Slowest relaxation of a stirred mixture of 4 species

N particles react by
2A ⇌ B + D, k = 6 forward, 1 back
A + B ⇌ B + D, k = 3 forward, 1 back
A + B ⇌ 2C, k = 2 forward, 1 back
A + D ⇌ 2B, k = 4 forward, 3 back
B + C ⇌ 2D, k = 9 forward, 4 back
C + D ⇌ 2D, k = 3 forward, 2 back
at rates k·nn′/N, or k·n(n − 1)/N for like reactants. Bound the master equation's least nonzero decay rate Δ, over all compositions, as N → ∞.

All bounds are rounded outwards (lower ones down, upper ones up). The percentage width comes from the printed bounds.

Write dp/dt = −Hp/N. Detailed balance holds at A:B:C:D = 1:2:2:3, so H is similar to a sum of positive terms hᵢⱼ, one for each pair of particles. Two particles: H = [[12,0,−1,0], [0,5,−1,−2], [−12,−3,2,0], [0,−2,0,2]] on AA,AB,BD,CC; H = [[4,−6], [−4,6]] on AD,BB; H = [[9,0,−8], [0,3,−4], [−9,−3,12]] on BC,CD,DD; and H = 0 on any other pair. So a pair term has norm at most 19.55.

Upper bounds. The fractions obey a′ = −12a² − 5ab − 4ad + 3b² + 3bd + c², b′ = 6a² − 2ab + 8ad − 6b² − 9bc − bd + c² + 4d², c′ = 4ab − 9bc − 2c² − 3cd + 6d², d′ = 6a² + 3ab − 4ad + 3b² + 18bc − 2bd + 3cd − 10d². Near an equilibrium, linear observables are eigenfunctions up to an error of order 1/√N, so each nonzero eigenvalue x of the linearized dynamics is at least Δ. Its matrix is minus the Jacobian. For example, by composition A:B:C:D,
1:2:2:3 has [[46,−16,−4,−2], [−32,47,14,−30], [−8,14,35,−30], [−6,−45,−45,62]]/8, x(64x³ − 1520x² + 9901x − 16938) = 0, so Δ ≤ 2.709.

Lower bounds. H² sums products of pair terms that coincide (≥ 0), share one particle (T) or are disjoint (R ≥ 0). If T + tR ≥ κH for n particles and some fixed t, averaging over the n-subsets of N particles gives T + tR(n − 3)/(N − 3) ≥ κH(N − 2)/(n − 2). For large N the left side is at most H², so Δ ≥ κ/(n − 2).

Lower bounds on Δ as n grows. Knabe's version uses only the n-particle gap ε and the pair term's norm, and the other columns are κ/(n − 2):
n | largest matrix | gap ε of H ≥ | Knabe (ε − 19.55)/(n − 2) | t = 0 | t = 1 | t = 100 | seconds
3 | 20 | 1.473 | none | fails (≈ −7.0) | fails (≈ −7.0) | fails (≈ −7.0) | 0.03
4 | 35 | 4.747 | none | fails (≈ −3.0) | fails (≈ −0.69) | 0.990 | 0.03
5 | 56 | 8.695 | none | fails (≈ −0.84) | 0.709 | 2.629 | 0.04
7 | 120 | 14.96 | none | 0.530 | 1.63 | 2.679 | 0.08
10 | 286 | 23.3 | 15/32 | 1.17 | 2.07 | 2.693 | 0.4

So 2.693 ≤ Δ ≤ 2.709, a width of 0.59% of the upper bound. A worst state (uncertified) at n = 10, t = 100 has mean composition 12:26:28:34%, against 12.5:25.0:25.0:37.5% for the best equilibrium above.